A particle in a floor plan of 15 rectangles

· A · · · ·
· B C D · ·
· E F G H ·
I J K · L M
N · · · O ·

The columns are 2, 4, 4, 1, 2 and 1 wide, and the rows, from the top, 2, 2, 2, 1 and 4 high. Bound the lowest eigenvalue λ of the continuum −∇² in the lettered region, with ψ = 0 on its walls. Which shared edges matter most to the lower bound?

Bounds are rounded outwards (lower ones down, upper ones up). Gaps and losses come from the printed bounds.

Enlarging the region lowers λ, so the enclosing 14×11 box gives λ ≥ π²(1/196 + 1/121) ≥ 0.1319. Rounding it into a disc of the same area 77 also lowers it (Faber–Krahn), so λ ≥ 2.4048²π/77 ≥ 0.2359. Along a wall-to-wall chord of length ℓ, the kinetic energy is at least π²/ℓ² per unit probability. Summed over the axis-parallel chords through a point, 1/ℓ² is 1/121 + 1/49 = 170/5929 in E and H; 1/100 + 1/49 = 149/4900 in J; 1/81 + 1/49 = 130/3969 in B; 1/121 + 1/25 = 146/3025 in F; 1/100 + 1/25 = 1/20 in I and K; 1/81 + 1/25 = 106/2025 in C; and no less in A, D, G, L, M, N and O. So λ ≥ 170π²/5929 ≥ 0.2829.

The inscribed 8×5 rectangle BCEFJK gives λ ≤ 89π²/1600 ≤ 0.5490. A better trial state mixes the normalized ground states of three rectangles, each extended by zero: u₁ on BCEFJK (8×5, level 0.5490), u₂ on BCDEFG (9×4, level 0.7387) and u₃ on ABEJ (4×7, level 0.8183). Where they overlap, (∫uᵢuⱼ, ∫∇uᵢ·∇uⱼ) is (0.909, 0.470) for u₁u₂; (0.515, 0.184) for u₁u₃; (0.452, 0.147) for u₂u₃. These are rounded to the safe side, and ψ = 10u₁ + u₂ + 3u₃ has ∫ψ² ≥ 161.792 and ∫|∇ψ|² ≤ 84.3254, so λ ≤ 0.5212.

Hersch's method gives each shared edge its own number p, and adds p∫ψ² over that edge to the energy on one side and −p∫ψ² on the other, which changes nothing in total. Each rectangle then separates into intervals with these Robin coefficients at their ends (∞ at walls), and λ is at least the lowest rectangle's level. The table gives each interval's two coefficients and its ground state, with rounded constants and coordinates measured within the rectangle, and adds up the exact levels, each rounded down.

rectangle | x ends: ground state | y ends: ground state | level ≥
A | (∞, ∞): sin(πx/4) | (−0.61, ∞): sinh(0.415(2−y)) | 0.616 − 0.173 = 0.443
B | (∞, 0.22): sin(0.497x) | (−0.02, 0.61): cos(0.447y + 0.045) | 0.246 + 0.199 = 0.445
C | (−0.22, 0.74): sinh(0.140(4−x) + 0.19) | (−0.14, ∞): sin(0.685(2−y)) | −0.020 + 0.468 = 0.448
D | (−0.74, ∞): sin(0.861(1−x)) | (−0.68, ∞): sinh(0.539(2−y)) | 0.740 − 0.291 = 0.449
E | (∞, 0.03): sin(0.411x) | (0.87, 0.02): sin(0.530y + 0.55) | 0.168 + 0.281 = 0.449
F | (−0.03, 0.86): sin(0.286(4−x) + 0.32) | (0.91, 0.14): sin(0.605y + 0.59) | 0.081 + 0.366 = 0.447
G | (−0.86, 1.01): sinh(0.828(1−x) + 1.2) | (∞, 0.68): sin(1.07y) | −0.686 + 1.142 = 0.456
H | (−1.01, ∞): sinh(0.969(2−x)) | (1.2, ∞): sin(1.18(2−y)) | −0.939 + 1.396 = 0.457
I | (∞, −2.04): sinh(2.04x) | (1.42, ∞): sin(2.15(1−y)) | −4.157 + 4.638 = 0.481
J | (2.04, −0.08): sin(0.290x + 0.14) | (∞, −0.87): sin(0.616y) | 0.084 + 0.380 = 0.464
K | (0.08, ∞): sin(0.438(4−x)) | (∞, −0.91): sin(0.515y) | 0.191 + 0.265 = 0.456
L | (∞, 3.08): sin(1.36x) | (1.42, −1.2): sinh(1.18y + 1.2) | 1.856 − 1.391 = 0.465
M | (−3.08, ∞): sinh(3.07(1−x)) | (∞, ∞): sin(πy) | −9.405 + 9.869 = 0.464
N | (∞, ∞): sin(πx/2) | (∞, −1.42): sinh(1.42y) | 2.467 − 2.017 = 0.450
O | (∞, ∞): sin(πx/2) | (∞, −1.42): sinh(1.42y) | 2.467 − 2.017 = 0.450

Hence λ ≥ 0.443, set by A. Subdividing tightens this. Each row below uses the optimal p on its grid for the lower bound, and Rayleigh–Ritz with piecewise biquadratic functions for the upper one. Graded parts grow as 1:3:5:… from both ends.

parts per side | numbers p | functions | lower | upper | gap/upper | time
1 | 17 | 35 | 0.448 | 0.478 | 6.3% | 7 ms
2 equal | 94 | 189 | 0.456 | 0.473 | 3.6% | 10 ms
4 equal | 428 | 857 | 0.4632 | 0.4708 | 1.6% | 40 ms
8 equal | 1816 | 3633 | 0.4667 | 0.4702 | 0.74% | 0.1 s
8 graded | 1816 | 3633 | 0.4682 | 0.4699 | 0.36% | 0.2 s
16 graded | 7472 | 14945 | 0.46929 | 0.46976 | 0.10% | 0.8 s

The certificate's 0.443 closes 86% of the gap between the chords' 0.2829 and the upper bound 0.46976.

The undivided rectangles give 0.4488 with optimal p. Here one edge at a time is held at p = 0, a plain Neumann cut, and the others are re-optimized.

edge | size of its best p | λ ≥ | loss
F–K | 0.91 | 0.3232 | 0.1256
E–J | 0.88 | 0.3545 | 0.0943
A–B | 0.61 | 0.3727 | 0.0761
F–G | 0.86 | 0.4220 | 0.0268
C–F | 0.14 | 0.4288 | 0.0200
B–C | 0.22 | 0.4318 | 0.0170
C–D | 0.74 | 0.4416 | 0.0072
G–H | 1.02 | 0.4449 | 0.0039
D–G | 0.68 | 0.4463 | 0.0025
I–J | 2.05 | 0.4472 | 0.0016
H–L | 1.21 | 0.4479 | 0.0009
E–F | 0.03 | 0.4482 | 0.0006
B–E | 0.01 | 0.4485 | 0.0003
L–M | 3.08 | 0.4486 | 0.0002

No other edge costs more than the last row. The largest p, 3.08 at L–M, isn't the most needed: its two rectangles hold <0.1% of the best trial state, and those of F–K hold 30%.